Raising a lower bound one operator at a time: 3 electrons in 3 orbitals of the radical cation of vinylacetylene

C₄H₄⁺, the radical cation of vinylacetylene (SMILES C=CC#C, with its heavy atoms numbered from the left). Bond lengths in Å: C1–C2 1.36; C2–C3 1.38; C3–C4 1.22. We keep 3 electrons in 3 localized ROHF/6-31G* orbitals of the doublet, and freeze the other 24. Filled in the mean field: 1 = π(C2–C3–C4). Half filled: 2 = p(C1) + p(C2) − p(C4). Empty: 3 = π*(C3–C4).

Let a_p and b_p remove an up and a down electron from orbital p, and E_pq = a_p†a_q + b_p†b_q. Then H = Σ h_pq E_pq + ½ Σ (pq|rs) (E_pq E_rs − δ_qr E_ps) is defined by these rounded integrals, with h_pq = h_qp and (pq|rs) = (qp|rs) = (rs|pq). Any others are set to zero. That can drop small repulsion integrals, apart from their mean field, which we add to h. With that and the rounding, this H is only a model of the active space. Energies are in millihartree.
h11 = −1348, h22 = −1144, h33 = −896, h12 = −6, h13 = −80, h23 = 8
(11|11) = 412, (11|22) = 297, (11|33) = 409, (22|22) = 380, (22|33) = 266, (33|33) = 508
(12|12) = 74, (13|13) = 94, (23|23) = 45
(11|12) = −44, (11|13) = 51, (22|12) = 51, (22|13) = 11, (22|23) = −36, (33|12) = −98, (33|13) = −12, (33|23) = 55
(12|13) = 8, (12|23) = −35, (13|23) = −49

E₀ is the lowest energy of this finite-basis H for 3 electrons with total spin 1/2. ⟨H⟩ is linear in the moments γ_pq = ⟨E_pq⟩ and Γ(pq|rs) = ⟨E_pq E_rs⟩ − δ_qr γ_ps, the spin-free one- and two-electron reduced density matrices (RDMs). As H is real, we can take the state to be real, with γ_pq = γ_qp and Γ(pq|rs) = Γ(rs|pq) = Γ(qp|sr). Minimizing ⟨H⟩ over all values of the moments that meet a chosen set of necessary conditions is a semidefinite program, and gives a lower bound (the variational 2-RDM method, or bootstrap).

Our operators are the excitations E_pq, the triplet excitations M_pq = √6 b_p†a_q, the singlet pairs S_pq = b_q a_p + b_p a_q, the triplet pairs T_pq = √6 a_q a_p, the hole pairs S† and T†, and c_p = √2 a_p and c†. The square roots only clear fractions. Averaging a state over all directions of its spin leaves γ and Γ unchanged, so we always do so, for trial states too. Then γ and Γ determine the averages of our operators' products. Normal ordering gives
⟨E_pq†E_rs⟩ = δ_pr γ_qs + Γ(qp|rs)
⟨M_pq†M_rs⟩ = 3δ_pr γ_qs − Γ(qp|rs) − 2Γ(qs|rp)
⟨S_pq†S_rs⟩ = Γ(pr|qs) + Γ(ps|qr)
⟨T_pq†T_rs⟩ = Γ(pr|qs) − Γ(ps|qr)
For holes, add 2δ_pq w_rs + 2δ_rs w_pq − δ_ps w_rq − δ_rq w_ps to each Γ(pq|rs), where w = δ − γ.

The N-representability conditions that we impose are:
- Sum rules, two for the number of electrons and one for the total spin: R = Σ γ_pp − 3, R_pq = Σ_r Γ(pq|rr) − 2γ_pq and V = Σ Γ(pq|qp) are zero.
- Box bounds: 0 ≤ γ_pp ≤ 2, 0 ≤ Γ(pp|qq) ≤ 4, and any other γ is within ±1 and Γ within ±2.
- ⟨A†A⟩ ≥ 0 for each single operator A above.
- The square O†O has ⟨O†O⟩ ≥ 0 for every real combination O of the operators in a chosen basis, so that their moment matrix ⟨A†B⟩ is positive semidefinite. It has a block for each type of operator, and the constant 1 counts as type E. Complete blocks give the P (S, T), Q (S†, T†) and G (E, M) conditions.

This H is small enough to diagonalize, so we do that first. To make a trial state, we take the main kets of the exact lowest state, and optimize and round their amplitudes. This trial state, which we don't normalize, gives an upper bound. In its kets, pq creates the singlet pair a_p†b_q† + a_q†b_p†, pp creates a_p†b_p†, and a lone p creates a_p†.
ψ = 100|11 2⟩ − 11|33 2⟩ + 9|12 3⟩ − 6|33 1⟩ + 5|11 3⟩ + 3|13 2⟩
Its energy is U ≈ −2925.859, and its correlation energy, counted from its first ket, is 17.9. The orbitals hold 1.96, 0.99 and 0.05 electrons. By the gap we mean U minus the lower bound, and by a gain or loss a rise or fall of the lower bound. We also solve with complete blocks beforehand, and use that bound and E₀ to judge our progress and decide when to stop.

We start with the operators that come nearest to annihilating ψ, those whose ⟨A†A⟩ in ψ is under 0.3 times its average over all states with this number and spin:
Block E: E12, E13, E23, E33
Block M: M11, M12, M13, M23, M33
Block S: all but S11 and S12
Block S†: all but S23† and S33†
Block T: T13, T23
Block T†: T12†, T13†
Block c: c3
Block c†: c1†
The bound is then −3502.

At each step we look for single operators or small groups that would rule out the current minimizer, and shortlist them, mainly by cheap estimates that use ψ. We try each candidate by solving again, and keep the one that raises the bound most per operator. Those that we show or work through are picked afterwards: the winner, and a sample that favours large gains and violations. Choices are made before rounding, and ties or very near ties are broken arbitrarily. Gains, losses and computed bounds follow from the rounded gaps, so a very small gain or loss shows as zero. Moments, matrix entries, weights and other diagnostics are each rounded from unrounded values, so they can disagree in the last digits, or show as zero when small. Numbers are computed in floating point unless they are called proved. Proved bounds are rounded outwards, and the windows between them come from the printed numbers, as do percentages. By the minimizer we mean the optimal moments, taken near their analytic centre if they aren't unique.

The dual solution is a certificate: it writes ⟨H⟩ as the bound plus nonnegative terms, such as weighted squares. A term's slack is its value in ψ, so the slacks add up to the gap and show where the bound, or ψ, falls short. In a tight certificate, an operator's square can therefore have a large weight only if the operator nearly annihilates ψ. A certificate's split into squares isn't unique, so squares that we quote in different places can come from different splits. In tables, O combines the new operators, and perhaps some already in the basis, so that its square has a negative average at the minimizer.

Step 1. The gap is 576. We try 19 candidates, and show 7.
Terms with most slack, taking at most one from each block: 98(2 − Γ(13|23)) has 190; 94(2 + Γ(13|13)) has 168; 70(2 − Γ(12|23)) has 129.
The off-diagonal moments that lower the minimizer's energy most, relative to ψ, are Γ(13|23) = 2 (0.06 in ψ; coefficient −98 in ⟨H⟩, counting every term with this moment), Γ(13|13) = −2 (−0.21 in ψ; coefficient 94 in ⟨H⟩) and γ13 = 1 (−0.02 in ψ; coefficient −160 in ⟨H⟩).
add | O | ⟨O†O⟩ | in ψ | gain
E11 | E12 + 0.4 E11 | −1.0 | 0.68 | 36
E21 | E23 − 0.8 E21 | −4.2 | 0.46 | 166
E31 | E12 + E13 + E31 | −6.0 | 1.6 | 413
M31 | M12 + M13 − M31 | −18 | 4.8 | 416
M32 | M13 + 0.8 M32 | −7.7 | 1.7 | 256
S12 | S33 − 0.9 S12 | −6.4 | 0.65 | 331
S33† | S11† + 0.6 S33† | −3.4 | 0.93 | 390
We keep M31, which moves an electron from π(C2–C3–C4) to π*(C3–C4) and flips its spin.

Step 2. The gap is 159.9. We try 17 candidates, and show 13.
Slack in each block or other part of the certificate, leaving out any that rounds to zero: box bounds 131, E 1, M 21, S 5, S† 2.
Terms with most slack: 70(2 − Γ(12|23)) has 129.
(a) The minimizer has Γ(12|23) = 2 (0.16 in ψ; coefficient −70 in ⟨H⟩), Γ(11|22) = 1.81, Γ(12|21) = −0.83, Γ(13|22) = 0.10, Γ(22|33) = 0.06 and Γ(23|32) = −0.01. For O = T23 − 0.5 T12,
⟨O†O⟩ = [Γ(22|33) − Γ(23|32)] + 0.25[Γ(11|22) − Γ(12|21)] − [Γ(12|23) − Γ(13|22)] = 0.07 + 0.66 − 1.90 = −1.17, against 0.59 in ψ.
Adding T12 would constrain Γ(12|23), whose box-bound term has slack 129. It gains 78.8.
(b) The minimizer has Γ(12|22) = −1.08 (0.00 in ψ; coefficient 102 in ⟨H⟩) and Γ(22|22) = 0.06. For O = S22 + 0.8 S12,
⟨O†O⟩ = 2Γ(22|22) + 0.64[Γ(11|22) + Γ(12|21)] + 3.2Γ(12|22) = 0.12 + 0.63 − 3.46 = −2.71, against 0.63 in ψ.
Adding S12 would constrain Γ(12|23), whose box-bound term has slack 129. It gains 139.6.
(c) The minimizer has Γ(12|13) = −0.21 (0.01 in ψ; coefficient 16 in ⟨H⟩), Γ(23|33) = −0.014 (0.007 in ψ; coefficient 110 in ⟨H⟩), Γ(33|33) = 0.007 (0.030 in ψ), Γ(11|11) = 1.82 and Γ(13|13) = −0.25. For O = S33 + 0.7 S23 + 0.2 S11,
⟨O†O⟩ = 2Γ(33|33) + 0.49[Γ(22|33) + Γ(23|32)] + 0.08Γ(11|11) + 2.8Γ(23|33) + 0.8Γ(13|13) + 0.56Γ(12|13) = 0.014 + 0.025 + 0.146 − 0.039 − 0.200 − 0.118 = −0.172, against 0.081 in ψ.
Adding S11 gains 6.8.
Gains from other candidates: E11 → 1.5; E21 → 118.6; E22 → 1.9; E31 → 7.9; E32 → 129.6; M21 → 46.5; M22 → 128.5; M32 → 37.1; S23† → 119.9; S33† → 9.2.
We keep S12.

Step 3. The gap is 20.32. We try 15 candidates, and show 10.
Terms with most slack: the square of M13 + 0.23 M12 − 0.23 M31 + 0.2 M11 + … with weight 68 has 8; the square of S23 + 0.77 S33 − 0.51 S12 + 0.07 S22 + … with weight 64 has 7.
(a) The minimizer has Γ(12|23) = 0.45 (0.16 in ψ; coefficient −70 in ⟨H⟩), γ22 = 1.01, Γ(12|21) = −0.96 and Γ(23|32) = 0.06. For O = E12 − 0.4 E32,
⟨O†O⟩ = [γ22 + Γ(12|21)] + 0.16[γ22 + Γ(23|32)] − 0.8Γ(12|23) = 0.050 + 0.171 − 0.360 = −0.139, against 0.064 in ψ.
Adding E32 gains 4.91.
(b) The minimizer has Γ(11|33) = 0.075 (0.02 in ψ), Γ(13|13) = −0.34 (−0.21 in ψ; coefficient 94 in ⟨H⟩), γ11 = 1.89, γ33 = 0.097, Γ(13|22) = −0.10, Γ(13|31) = −0.05 and Γ(22|22) = 0.04. For O = M13 + 0.2 M22 − 0.1 M31,
⟨O†O⟩ = [3γ33 − 2Γ(11|33) − Γ(13|31)] + 0.04[3γ22 − 3Γ(22|22)] + 0.01[3γ11 − 2Γ(11|33) − Γ(13|31)] − 0.36[2Γ(12|23) + Γ(13|22)] + 0.6Γ(13|13) = 0.191 + 0.116 + 0.056 − 0.288 − 0.204 = −0.129, against 0.050 in ψ.
Adding M22 gains 9.95.
(c) The minimizer has Γ(11|12) = 0.16 (0.01 in ψ; coefficient −88 in ⟨H⟩) and Γ(12|13) = −0.20 (0.01 in ψ; coefficient 16 in ⟨H⟩). For A = S12†, B = S11† and C = S23†,
⟨A†A⟩ = 2 − γ11 − γ22 + Γ(11|22) + Γ(12|21) = 0.03
⟨A†B⟩ = −2γ12 + 2Γ(11|12) = 0.05, ⟨B†B⟩ = 4 − 4γ11 + 2Γ(11|11) = 0.07
⟨A†C⟩ = −γ13 + Γ(12|23) + Γ(13|22) = 0.46, ⟨B†C⟩ = 2Γ(12|13) = −0.40, ⟨C†C⟩ = 2 − γ22 − γ33 + Γ(22|33) + Γ(23|32) = 1.04
So O = A − 0.8B − 0.6C has ⟨O†O⟩ = −0.57, against 0.27 in ψ.
Adding S23† gains 6.87.
Gains from other candidates: the constant → 1.83; E11 → 1.83; E21, E31 and E32 → 12.39; E22 → 1.77; M21 → 6.06; M32 → 3.79; S11 → 9.77.
We keep M22. The new certificate has M22 in the square of M13 − 0.38 M23 − 0.19 M31 + 0.13 M22 + …, with weight 83, and its cross terms with M22 supply −34 of the coefficient −70 of Γ(12|23) in ⟨H⟩.

Step 4. The gap is 10.37. We try 14 candidates, and show 8.
Terms with most slack: the square of M13 − 0.38 M23 − 0.19 M31 + 0.17 M12 + … with weight 83 has 4.8; the square of S33 + 0.69 S23 − 0.62 S13 − 0.35 S12 + … with weight 46 has 3.2; the square of T23 + 0.48 T13 with weight 15 has 1.3.
(a) The minimizer has Γ(12|13) = −0.25 (0.01 in ψ; coefficient 16 in ⟨H⟩), Γ(13|32) = 0.048 (−0.01 in ψ; coefficient −98 in ⟨H⟩), γ11 = 1.91, γ13 = −0.09, γ33 = 0.085, Γ(12|21) = −0.97, Γ(12|23) = 0.24, Γ(13|31) = −0.039 and Γ(23|32) = 0.04. For O = E13 − 0.5 E23 + 0.3 E21,
⟨O†O⟩ = [γ33 + Γ(13|31)] + 0.25[γ33 + Γ(23|32)] + 0.09[γ11 + Γ(12|21)] − Γ(13|32) + 0.6Γ(12|13) − 0.3[γ13 + Γ(12|23)] = 0.046 + 0.031 + 0.085 − 0.048 − 0.150 − 0.045 = −0.081, against 0.10 in ψ.
Adding E21 gains 0.55.
(b) The minimizer has Γ(11|11) = 1.84 (1.95 in ψ). For A = S11† and B = S33†,
⟨A†A⟩ = 4 − 4γ11 + 2Γ(11|11) = 0.066
⟨A†B⟩ = 2Γ(13|13) = −0.532, ⟨B†B⟩ = 4 − 4γ33 + 2Γ(33|33) = 3.75
So O = A + 0.14B has ⟨O†O⟩ = −0.0095, against 0.0035 in ψ.
Adding S33† gains 1.86.
(c) The minimizer has Γ(12|13) = −0.25 (0.01 in ψ; coefficient 16 in ⟨H⟩). For A = M13, B = M21 and C = M31,
⟨A†A⟩ = 3γ33 − 2Γ(11|33) − Γ(13|31) = 0.17
⟨A†B⟩ = −3Γ(12|13) = 0.74, ⟨B†B⟩ = 3γ11 − 2Γ(11|22) − Γ(12|21) = 2.87
⟨A†C⟩ = −3Γ(13|13) = 0.80, ⟨B†C⟩ = −2Γ(11|23) − Γ(12|31) = −0.21, ⟨C†C⟩ = 3γ11 − 2Γ(11|33) − Γ(13|31) = 5.63
So O = A − 0.3B − 0.1C has ⟨O†O⟩ = −0.13, against 0.30 in ψ.
Adding M21 gains 3.91.
Gains from other candidates: E31 → 1.08; E31 and E32 → 4.32; M32 → 4.49; S11 → 6.12; S23† → 1.70.
We keep S11, which takes a singlet pair from π(C2–C3–C4). To see why S33 and S11 go together, note that S33|33 2⟩ = S11|11 2⟩. These kets have amplitudes −11 and 100 in ψ, so they cancel in S33 + 0.11 S11. Its square averages to 0.014 in ψ, against 0.061 for S33 alone. The new certificate has S11 in the square of S33 + 0.65 S23 − 0.26 S12 + 0.14 S11 + …, with weight 69, and its cross terms with S11 supply 38 of the coefficient 94 of Γ(13|13) in ⟨H⟩.

Step 5. The gap is 4.25. We try 12 candidates, and show 9.
Slack by part: M 2.58, S 1.10, S† 0.57.
Terms with most slack: the square of M13 − 0.55 M33 − 0.51 M23 − 0.26 M12 + … with weight 47 has 1.8; the square of S33 + 0.89 S23 − 0.3 S12 − 0.23 S22 + … with weight 53 has 0.7; the square of S12† + 0.71 S22† − 0.38 S13† + 0.14 S11† with weight 70 has 0.5.
(a) The minimizer has Γ(12|23) = 0.24 (0.16 in ψ; coefficient −70 in ⟨H⟩) and Γ(13|13) = −0.234 (−0.213 in ψ; coefficient 94 in ⟨H⟩). For A = M13, B = M31, C = M22 and D = M32,
⟨A†A⟩ = 3γ33 − 2Γ(11|33) − Γ(13|31) = 0.1330
⟨A†B⟩ = −3Γ(13|13) = 0.701, ⟨B†B⟩ = 3γ11 − 2Γ(11|33) − Γ(13|31) = 5.81
⟨A†C⟩ = −2Γ(12|23) − Γ(13|22) = −0.405, ⟨B†C⟩ = −2Γ(12|23) − Γ(13|22) = −0.41, ⟨C†C⟩ = 3γ22 − 3Γ(22|22) = 2.96
⟨A†D⟩ = −3Γ(13|23) = −0.199, ⟨B†D⟩ = 3γ12 − 2Γ(12|33) − Γ(13|32) = 0.00, ⟨C†D⟩ = −3Γ(22|23) = −0.03, ⟨D†D⟩ = 3γ22 − 2Γ(22|33) − Γ(23|32) = 2.88
So O = A − 0.11B + 0.1C + 0.07D has ⟨O†O⟩ = −0.0075, against 0.0022 in ψ.
Adding M32 gains 1.23.
(b) The minimizer has Γ(12|23) = 0.24 (0.16 in ψ; coefficient −70 in ⟨H⟩) and Γ(12|21) = −0.987 (−0.961 in ψ; coefficient 74 in ⟨H⟩). For A = S12† and B = S23†,
⟨A†A⟩ = 2 − γ11 − γ22 + Γ(11|22) + Γ(12|21) = 0.010
⟨A†B⟩ = −γ13 + Γ(12|23) + Γ(13|22) = 0.23, ⟨B†B⟩ = 2 − γ22 − γ33 + Γ(22|33) + Γ(23|32) = 1.01
So O = A − 0.2B has ⟨O†O⟩ = −0.042, against 0.014 in ψ.
Adding S23† gains 1.04.
(c) The minimizer has Γ(12|23) = 0.24 (0.16 in ψ; coefficient −70 in ⟨H⟩), Γ(12|21) = −0.987 (−0.961 in ψ; coefficient 74 in ⟨H⟩), γ22 = 0.993 and Γ(23|32) = 0.02. For O = E12 − 0.2 E32,
⟨O†O⟩ = [γ22 + Γ(12|21)] + 0.04[γ22 + Γ(23|32)] − 0.4Γ(12|23) = 0.006 + 0.041 − 0.096 = −0.049, against 0.010 in ψ.
Adding E32 gains 1.12.
Gains from other candidates: E31 → 0.08; M21 → 0.58; M21 and M32 → 1.84; S23† and S33† → 1.98; S33† → 0.41; T12 → 0.07.
We keep M32.

Step 6. The gap is 3.02. We try 10 candidates, and show 5.
Terms with most slack: the square of S13 − 0.29 S22 − 0.05 S23 + 0.04 S11 + … with weight 134 has 0.7; the square of M13 − 0.27 M23 − 0.18 M33 − 0.13 M31 + … with weight 103 has 0.7; the square of S12† + 0.57 S22† − 0.14 S13† + 0.08 S11† with weight 53 has 0.6.
(a) The minimizer has Γ(12|12) = −0.020 (0.000 in ψ; coefficient 74 in ⟨H⟩) and Γ(11|11) = 1.932 (1.945 in ψ). For A = S11†, B = S22† and C = S33†,
⟨A†A⟩ = 4 − 4γ11 + 2Γ(11|11) = 0.075
⟨A†B⟩ = 2Γ(12|12) = −0.041, ⟨B†B⟩ = 4 − 4γ22 + 2Γ(22|22) = 0.025
⟨A†C⟩ = 2Γ(13|13) = −0.46, ⟨B†C⟩ = 2Γ(23|23) = −0.01, ⟨C†C⟩ = 4 − 4γ33 + 2Γ(33|33) = 3.87
So O = A + B + 0.1C has ⟨O†O⟩ = −0.037, against 0.024 in ψ.
Adding S33† gains 0.41.
(b) The minimizer has Γ(12|21) = −0.992 (−0.961 in ψ; coefficient 74 in ⟨H⟩) and Γ(12|23) = 0.23 (0.16 in ψ; coefficient −70 in ⟨H⟩). For A = S12† and B = S23†,
⟨A†A⟩ = 2 − γ11 − γ22 + Γ(11|22) + Γ(12|21) = 0.004
⟨A†B⟩ = −γ13 + Γ(12|23) + Γ(13|22) = 0.23, ⟨B†B⟩ = 2 − γ22 − γ33 + Γ(22|33) + Γ(23|32) = 1.01
So O = A − 0.2B has ⟨O†O⟩ = −0.048, against 0.014 in ψ.
Adding S23† gains 1.60.
(c) The minimizer has Γ(12|21) = −0.992 (−0.961 in ψ; coefficient 74 in ⟨H⟩), Γ(12|23) = 0.23 (0.16 in ψ; coefficient −70 in ⟨H⟩), γ22 = 0.998 and Γ(23|32) = 0.01. For O = E12 − 0.2 E32,
⟨O†O⟩ = [γ22 + Γ(12|21)] + 0.04[γ22 + Γ(23|32)] − 0.4Γ(12|23) = 0.006 + 0.040 − 0.092 = −0.046, against 0.010 in ψ.
Adding E32 gains 1.25.
Gains from other candidates: M21 → 0.61; T12 → 0.05.
We keep S23†. Note that S12†|12 3⟩ = 2 S23†|11 2⟩ and S12†|13 2⟩ = −S23†|11 2⟩. In ψ, |12 3⟩, |13 2⟩ and |11 2⟩ have amplitudes 9, 3 and 100, so they cancel in S12† − 0.15 S23†. Its square averages to 0.013 in ψ, against 0.037 for S12† alone. The new certificate has S23† in the square of S12† + 0.51 S22† − 0.11 S23† + 0.07 S11† + …, with weight 69, and its cross terms with S23† supply −16 of the coefficient −70 of Γ(12|23) in ⟨H⟩.

Step 7. The gap is 1.419. We try 6 candidates, and show 5.
Slack by part: M 0.64, S 0.39, S† 0.39.
Terms with most slack: the square of M13 − 0.26 M23 − 0.25 M33 − 0.12 M31 + … with weight 106 has 0.64; the square of S12† − 0.38 S13† − 0.25 S11† − 0.18 S23† + … with weight 19 has 0.38.
add | O | ⟨O†O⟩ | in ψ | gain
E21, E22, E31 | E13 − 0.5 E23 + 0.14 E31 + 0.1 E21 + 0.1 E22 | −0.0070 | 0.010 | 0.144
E21, E31, E32 | E12 − 0.17 E32 + 0.02 E31 + 0.01 E21 | −0.0047 | 0.0092 | 0.177
E32 | E12 − 0.17 E32 | −0.0039 | 0.0082 | 0.031
S33† | S11† − 0.8 S12† + 0.2 S23† + 0.1 S33† | −0.045 | 0.016 | 0.327
M21 | M13 − 0.3 M23 − 0.12 M31 + 0.1 M22 − 0.07 M21 + 0.07 M32 | −0.010 | 0.013 | 0.327
We keep S33†, which puts a singlet pair into π*(C3–C4).

With 7 operators added, the bound is −2926.951 and the gap is 1.092. We stop here, because little is left to gain in this way.

Gains from completing one block: E → 0.000; M → 0.112; T → 0.000; T† → 0.000.
Completing every block, which gives all of P, Q and G, would leave a gap of 0.979. Adding the T1 and T2 conditions as well, ⟨O†O + OO†⟩ ≥ 0 for every cubic O, would leave 0.127.

Every eigenstate is also stationary, with ⟨[H, E_pq]⟩ = 0, which is linear in the same moments.
This is what the most violated of these conditions would have gained at step 1, where the gap was 576 and our choice gained 416:
condition | value at the minimizer | gain
⟨[H, E12]⟩ = 0 | 137 | 0
⟨[H, E13]⟩ = 0 | −985 | 58
⟨[H, E23]⟩ = 0 | 407 | 0
Imposing them for all p and q gains 60 at that step, 0.013 with the final basis, and 0.000 with complete blocks.

A cheaper search takes the candidate with the highest score per operator at each step, without trying the others. Let −v be the lowest eigenvalue that the candidate's block would have at the minimizer, and s the average in ψ of that eigenvector's square. To offset the factors √6, we divide the violations in blocks M, T and T† by 3 before comparing them. From the same start, each score picks up to 7 operators, and stops sooner if it finds no candidate that fits. These are its picks, and the gap after each:
By the violation v: S12 → 245.1; S11 → 11.71; E32 → 5.07; S33† → 3.12; S23† → 3.03; M22 and M31 → 2.273.
By the relative violation v/(v + s): S12 → 245.1; S23† → 179.0; S33† → 10.24; S11 → 3.04; M22, M31 and M32 → 1.092.
By their product v²/(v + s): S12 → 245.1; S11 → 11.71; E32 → 5.07; S33† → 3.12; S23† → 3.03; M22 and M31 → 2.273.
The search above left 1.092 after 7 operators.

For a proof in whole numbers, we take the conditions that we chose, and leave out operators or split blocks wherever that loses little. We then search for whole numbers near their sum-of-squares certificate for 20⟨H⟩, by lattice reduction and simulated annealing, having found nothing good enough for 10⟨H⟩. Each Gram matrix Z below is given by its lower triangle. It is positive semidefinite, since in Gaussian elimination every pivot is positive, and so Σ Z_AB ⟨A†B⟩ ≥ 0.

M13: 2118
M33: −448 145
M23: −468 117 114
M31: −256 55 57 31
M11: −188 44 46 23 22
M22: 215 −46 −48 −26 −19 22
M12: 150 −38 −34 −18 −13 15 15
M32: 157 −37 −36 −19 −14 16 12 12
Pivots: 2118, 50, 4.1, 0.04, 2.5, 0.10, 1.8, 0.0006

S13: 3711
S23: −1479 1110
S33: −1052 685 776
S22: −250 −317 171 665
S12: 127 −161 −134 43 33
S11: −70 59 76 16 −14 8
Pivots: 3711, 521, 342, 29, 0.12, 0.01

S12†: 1672
S22†: 1204 1198
S13†: 247 −151 780
S11†: 269 354 −39 169
S23†: −149 −70 −64 −6 18
S33†: −35 0 −29 10 6 3
Pivots: 1672, 331, 417, 33, 0.44, 0.03

Sum rules: −16041 R + 3975 R11 − 2858 R12 + 1486 R13 + 252 R22 − 84 R23 + 4100 R33 − 143 V
Subtract the averages of all these from 20⟨H⟩. For example, these coefficients of 20⟨H⟩ split as follows:
γ13: −3200 = −798 (M) + 570 (S†) − 2972 (sum rules)
Γ(11|13): 2040 = 990 (M) − 280 (S) − 156 (S†) + 1486 (sum rules)
Γ(12|21): 1480 = 61 (M) + 33 (S) + 1672 (S†) − 286 (sum rules)
Γ(12|23): −1400 = −780 (M) − 322 (S) − 298 (S†)
Γ(12|33): −3920 = 2024 (M) − 2958 (S) − 128 (S†) − 2858 (sum rules)
Γ(13|13): 1880 = 1536 (M) + 304 (S) + 40 (S†)
Γ(13|23): −1960 = −1284 (M) − 536 (S) − 140 (S†)
Γ(13|31): 1880 = −2325 (M) + 3711 (S) + 780 (S†) − 286 (sum rules)
The remainder is −58543 + 31Γ(22|22), which by the box bounds is at least −58543.
So E₀ ≥ −58543/20. The computed bound was −2926.951, so this shorter proof gives up 0.199.

With the trial state, we have proved −2927.150 ≤ E₀ ≤ −2925.859, a window of 1.291, or 7.2% of ψ's correlation energy. Our earlier diagonalization gave E₀ ≈ −2925.986, so the lower bound is off by 1.164 and the upper by 0.127.